Combining N-representability conditions on a budget: 11 electrons in 8 orbitals of the methylperoxyl radical with its C–O2–O3 angle at 125°

The methylperoxyl radical (CH₃O₂, SMILES CO[O], with its heavy atoms numbered from the left), with its C–O2–O3 angle set to 125°. Its heavy atoms lie in the xy plane. Bond lengths in Å: O2–O3 1.30; C–H6 1.10. We keep 11 electrons in 8 atom-centred combinations of ROHF/6-31G* orbitals of the doublet, and freeze the other 14. They are 1 = sp(O2→O3), 2 = sp(O3→O2), 3 = sp(C→H6), 4 = s(H6), 5 = pz(O2), 6 = pz(O3), 7 = p(O3), 8 = sp(O2).

H = Σ h_pq E_pq + ½ Σ (pq|rs)(E_pq E_rs − δ_qr E_ps), where E_pq = a_p†a_q + b_p†b_q, and a and b annihilate up and down electrons. Our bounds are for this finite model, defined by these rounded integrals, with h_pq = h_qp, (pq|rs) = (qp|rs) = (rs|pq) and all others zero. Repulsion integrals under 4 were replaced by their mean field. All energies are in millihartree.
h11 = −6163, h22 = −5730, h33 = −3458, h44 = −2828, h55 = −5526, h66 = −5117, h77 = −5094, h88 = −5705, h12 = −535, h13 = −11, h14 = −10, h15 = −3, h17 = −11, h18 = −336, h23 = 8, h24 = 4, h25 = −1, h26 = −3, h27 = −26, h28 = −49, h34 = −409, h35 = −62, h36 = 10, h37 = −2, h38 = 42, h46 = −5, h47 = 5, h48 = −20, h56 = −104, h57 = 1, h58 = −14, h78 = −95
(11|11) = 1019, (11|22) = 564, (11|33) = 319, (11|44) = 236, (11|55) = 782, (11|66) = 439, (11|77) = 439, (11|88) = 754, (22|22) = 997, (22|33) = 233, (22|44) = 197, (22|55) = 433, (22|66) = 791, (22|77) = 780, (22|88) = 404, (33|33) = 804, (33|44) = 496, (33|55) = 329, (33|66) = 212, (33|77) = 216, (33|88) = 300, (44|44) = 815, (44|55) = 243, (44|66) = 186, (44|77) = 189, (44|88) = 220, (55|55) = 796, (55|66) = 365, (55|77) = 360, (55|88) = 735, (66|66) = 825, (66|77) = 731, (66|88) = 339, (77|77) = 801, (77|88) = 342, (88|88) = 922
(12|12) = 17, (15|15) = 66, (18|18) = 72, (26|26) = 65, (27|27) = 64, (28|28) = 6, (34|34) = 15, (58|58) = 95, (67|67) = 41
(11|12) = 20, (11|13) = −5, (11|14) = 7, (11|18) = 60, (11|28) = 5, (11|34) = −5, (11|35) = −5, (11|45) = 5, (11|56) = 6, (11|78) = 8, (22|12) = 19, (22|14) = 4, (22|18) = 48, (22|24) = −6, (22|27) = 7, (22|28) = −43, (22|78) = 5, (33|13) = −10, (33|17) = −8, (33|18) = −18, (33|27) = −10, (33|28) = 7, (33|34) = 8, (33|35) = −14, (33|48) = −5, (33|58) = 4, (44|13) = −6, (44|15) = 5, (44|17) = −5, (44|18) = −8, (44|26) = 4, (44|27) = −8, (44|34) = 28, (44|35) = −7, (44|48) = −11, (44|58) = 8, (55|14) = 4, (55|18) = 19, (55|28) = 13, (55|34) = −5, (55|45) = 4, (66|18) = 36, (66|24) = −4, (66|27) = 6, (66|28) = −34, (66|56) = −7, (77|18) = 36, (77|24) = −4, (77|27) = 8, (77|28) = −33, (77|56) = −5, (88|12) = −10, (88|13) = 4, (88|17) = 12, (88|18) = 7, (88|27) = 11, (88|28) = 25, (88|34) = −6, (88|35) = −4, (88|38) = 5, (88|45) = 4, (88|48) = 5, (88|56) = −6, (88|78) = −5
(12|18) = 10, (12|56) = 5, (12|78) = 4, (13|58) = −4, (15|16) = 7, (15|26) = 14, (15|58) = 35, (16|58) = 6, (17|18) = 5, (18|27) = 10, (18|28) = −9, (18|56) = 5, (18|78) = 5, (25|26) = 6, (25|58) = 5, (26|58) = 9, (26|68) = −4, (27|78) = −4, (58|68) = −4

What is the best lower bound on the energy E of the lowest doublet that we can find, if the conditions that we add to P, Q and G may cost 6000 in all? The variational 2-RDM (two-electron reduced density matrix) lower bound, or bootstrap, is a semidefinite program. Its unknowns are the one- and two-body moments (expectation values), and it minimizes ⟨H⟩ under conditions that the true state meets. The moments that it finds, the minimizer, need not be those of any state. They can be taken real, and averaged over spin rotations. For an open shell, averaging over rotations makes the program smaller but the bound weaker. We start with the sum rules ⟨N⟩ = 11, ⟨E_pq N⟩ = 11⟨E_pq⟩ and ⟨S²⟩ = ¾, and with ⟨O†O⟩ ≥ 0 for every O that removes two electrons (the P condition), adds two (Q) or moves one (G).

For orbital 1, say, α1 = a1†a1, β1 = b1†b1, α1′ = 1 − α1, and S1 is its spin. A configuration lists the number of electrons in each orbital. The upper bound comes from a trial state, here the lowest doublet eigenvector, at −33040.538. Its main configurations, with their weights rounded down, are 11112122 27.3%, 11202122 12.0%, 02112122 8.9%, 20112122 8.8%, 11022122 7.3%, 11111222 6.2%. Numbers are computed in floating point unless they are called proved. Proved bounds are rounded outwards. Unproved energies and gains can be off by 1 in their last digit, as we round them so that they add up. Working uses the printed numbers, an expectation value given without working uses the unrounded moments, and a 0 may be a small number rounded.

P, Q and G give −33045.996, which leaves a gap of 5.458. We show a few of the moments, rounded, in units of 10⁻⁴. We mostly pick ones that differ a lot from the trial state's, or that a test below depends on.
moment | meaning | trial state | minimizer
S1·S2 | spin correlation of sp(O2→O3) and sp(O3→O2) | −4371 | −4396
S1·S6 | spin correlation of sp(O2→O3) and pz(O3) | −242 | −538
S2·S6 | spin correlation of sp(O3→O2) and pz(O3) | 228 | 495
S4·S6 | spin correlation of s(H6) and pz(O3) | 27 | 74
S5·S6 | spin correlation of pz(O2) and pz(O3) | −15 | −53
E35 | an electron from pz(O2) to sp(C→H6) | 1130 | 1175
E27² | a pair from p(O3) to sp(O3→O2) | −270 | −470
Against the trial state, the minimizer changes the terms of H that move no electrons by −7.18. Among the others, it saves most on moving a pair from p(O3) to sp(O3→O2) (−1.28), then an electron from pz(O2) to sp(C→H6) (−0.84), then an electron from sp(O2) to sp(O2→O3) (−0.69).

Erdahl's T1 condition is ⟨O†O + OO†⟩ ≥ 0 for any sum O of products of three annihilators. The three-body terms cancel. T2 is like T1, but for products of a creator followed by two annihilators. The negative eigenvalues of the whole T1 matrix, over spin orbitals, add up to −744 in those units, with most weight on products of the orbitals 346 (10%), 126 (8%), 134 (7%) and 125 (6%). Those of T2 add up to −3881, led by 2†12 (5%), 1†12 (4%), 2†26 (4%) and 6†12 (4%).

To find the numbered tests, we scan thousands of simple inequalities at the minimizer, and pick a few that it breaks, favouring short ones with a large estimated gain.

(1) X = α1 + α2 + α6 − β1 − β2 takes integer values, so X(X − 1) ≥ 0.
⟨½X(X − 1)⟩ = ⟨β1 + β2 − α1β1 + α1α2 − β1α2 − α1β2 + β1β2 + α1α6 − β1α6 − α2β2 + α2α6 − β2α6⟩ = 5359 + 4684 − 2414 + 44 − 2975 − 2975 + 44 + 3226 − 3585 − 1746 + 2869 − 2539 = −8, which is impossible. The trial state gives 25.2.

(2) This tests the spins and occupations of sp(O2→O3), sp(O3→O2) and pz(O3) with the T2 operators u = b2†a1a2 and v = b6†a1a6, writing (u,v) for ⟨u†v + vu†⟩.
(u,u) = ⟨α1α2β2′ + α1′α2′β2⟩ = ⟨β2 + α1α2 − α1β2 − α2β2⟩ = 4684 + 44 − 2975 − 1746 = 7
(v,v) = ⟨α1α6β6′ + α1′α6′β6⟩ = ⟨β6 + α1α6 − α1β6 − α6β6⟩ = 6081 + 3226 − 3585 − 2166 = 3556
(u,v) = ⟨−a2†b6†b2a6⟩ = 330
For O = 13u − v, (O,O) = 169(7) + 3556 − 26(330) = −3841, which is impossible. The trial state gives 3126.

(3) This tests the spins and occupations of sp(O2→O3), sp(O3→O2) and pz(O3) with the T2 operators u = b1†a1a2 and v = b6†a2a6.
(u,u) = ⟨α1β1′α2 + α1′β1α2′⟩ = ⟨β1 − α1β1 + α1α2 − β1α2⟩ = 5359 − 2414 + 44 − 2975 = 14
(v,v) = ⟨α2α6β6′ + α2′α6′β6⟩ = ⟨β6 + α2α6 − α2β6 − α6β6⟩ = 6081 + 2869 − 2539 − 2166 = 4245
(u,v) = ⟨a1†b6†b1a6⟩ = 359
For O = 14u − v, (O,O) = 196(14) + 4245 − 28(359) = −3063, which is impossible. The trial state gives 2545.

T2′ extends T2 by letting each of its two squares add its own single annihilators, on any of the same orbitals, to O. Braces limit O to some orbitals. Three sets in braces give the orbitals for each of O's three factors. Doublet or quartet limits O to that spin. We can ask that a few orbitals have a positive reduced density matrix, with only the electron numbers and spins that the other orbitals can complete. Its higher moments are new unknowns, shared with any other condition on those orbitals.
A condition's cost is its number of Lagrange multipliers: one for an equation or inequality, and r(r + 1)/2 for each spin block with r rows, which makes 6304 for P, Q and G. Its least eigenvalue is that of its matrix at the current minimizer, in the moments' units, with a row for each distinct product of operators. Its gain is the rise in the bound when we add it and solve again. A density matrix has a row for each allowed state. Higher moments are chosen to make the least eigenvalue as large as possible, even where kept conditions share them.
These are the candidates, each tried on its own. Some come from the tests. The others are of types drawn at random, with any orbitals picked from many choices for a large estimated gain, at this minimizer or at the one with another candidate added.
condition | cost | least eigenvalue | gain
(a) density matrix of {1,2,6} | 104 | −4.3 | 2.171
(b) (1) for every choice of orbitals | 168 | – | 0.014
(c) T2′ on {1,2,6} | 606 | −58 | 1.438
(d) T1 on {3,4,5,6,8} | 875 | −34 | 0.267
(e) T2 on {1,2,3,6}†{4,6}{3,5,8} | 1476 | −26 | 0.500
(f) quartet T1 | 1596 | −20 | 0.332
(g) T2 on {2,5,6}†{1,2,6}{1,3,8} | 1626 | −46 | 1.379
(h) T2 on {1,2,5,6}†{1,2,6}{2,6,8} | 1896 | −67 | 1.774

Do the gains add? We try some pairs.
conditions | cost | sum of their gains | gain together
(a) and (b) | 272 | 2.185 | 2.171
(a) and (c) | 710 | 3.609 | 2.171
(a) and (d) | 979 | 2.438 | 2.287
(a) and (e) | 1580 | 2.671 | 2.350
(b) and (d) | 1043 | 0.281 | 0.267
(b) and (e) | 1644 | 0.514 | 0.516
(b) and (h) | 2064 | 1.788 | 1.774
(c) and (d) | 1481 | 1.705 | 1.559
(c) and (f) | 2202 | 1.770 | 1.748
(c) and (g) | 2232 | 2.817 | 1.702
(d) and (h) | 2771 | 2.041 | 1.915
(f) and (g) | 3222 | 1.711 | 1.710
Of these pairs, (a) and (c) overlap most, by 1.438. No pair gains much more than its parts.

These are all the combinations that fit the budget and leave no room for another candidate.
conditions | cost | sum of their gains | gain together
(a), (b), (c), (d), (e) and (f) | 4825 | 4.722 | 2.550
(a), (b), (c), (d), (e) and (g) | 4855 | 5.769 | 2.511
(a), (b), (c), (d), (e) and (h) | 5125 | 6.164 | 2.707
(a), (b), (c), (d), (f) and (g) | 4975 | 5.601 | 2.566
(a), (b), (c), (d), (f) and (h) | 5245 | 5.996 | 2.815
(a), (b), (c), (d), (g) and (h) | 5275 | 7.043 | 2.624
(a), (b), (c), (e), (f) and (g) | 5576 | 5.834 | 2.570
(a), (b), (c), (e), (f) and (h) | 5846 | 6.229 | 2.804
(a), (b), (c), (e), (g) and (h) | 5876 | 7.276 | 2.665
(a), (b), (c), (f), (g) and (h) | 5996 | 7.108 | 2.749
(a), (b), (d), (e), (f) and (g) | 5845 | 4.663 | 2.649
(a), (d), (e), (f) and (h) | 5947 | 5.044 | 2.880
(a), (d), (e), (g) and (h) | 5977 | 6.091 | 2.710
(d), (f), (g) and (h) | 5993 | 3.752 | 2.175
We keep (a), (d), (e), (f) and (h). Adding up the separate gains would have chosen (a), (b), (c), (e), (g) and (h), and lost 0.215.

The gap is now 2.578. What is still wrong with the minimizer?
moment | meaning | trial state | minimizer
S3·S5 | spin correlation of sp(C→H6) and pz(O2) | −56 | −95
S4·S5 | spin correlation of s(H6) and pz(O2) | −27 | 4
S4·S6 | spin correlation of s(H6) and pz(O3) | 27 | 64
E35 | an electron from pz(O2) to sp(C→H6) | 1130 | 1174
E27² | a pair from p(O3) to sp(O3→O2) | −270 | −400
Against the trial state, the minimizer changes the terms of H that move no electrons by −1.52. Among the others, it saves most on moving an electron from pz(O2) to sp(C→H6) (−0.84), then a pair from p(O3) to sp(O3→O2) (−0.83), then an electron from sp(O2) to sp(O3→O2) (−0.53).

The negative eigenvalues of T1 add up to −279, led by 134 (7%), 234 (7%), 124 (4%) and 123 (4%). Those of T2 add up to −2026, led by 1†12 (2%), 6†12 (2%), 4†34 (2%) and 2†12 (2%).

Leaving out each addition in turn would lose 0.589, 0.076, 0.065, 0.173 and 0.330. For comparison, P, Q and G would leave 3.504 with all of T1 at a cost of 15792, or 0.194 with all of T2′ at a cost of 164856.

For the member of the multiplet with Sz = S, which S₊ annihilates, instead of the average over rotations, P, Q and G alone would cost 18200 and leave an energy gap of 1.740.

For the conditions that we kept, the Lagrange multipliers write H as a constant plus terms with nonnegative expectation values (a sum-of-squares certificate, too long to print). Rounding them and the trial state, checking in exact arithmetic and rounding the result outwards proves −33043.116 ≤ E ≤ −33040.537.
Evaluating the certificate in the trial state shows where the remaining gap is, rounded so as to add up: 0.226 in P, 0.556 in Q, 1.213 in G, 0.137 in the density matrix of {1,2,6}, 0.063 in T1 on {3,4,5,6,8}, 0.083 in T2 on {1,2,3,6}†{4,6}{3,5,8}, 0.072 in quartet T1 and 0.228 in T2 on {1,2,5,6}†{1,2,6}{2,6,8}.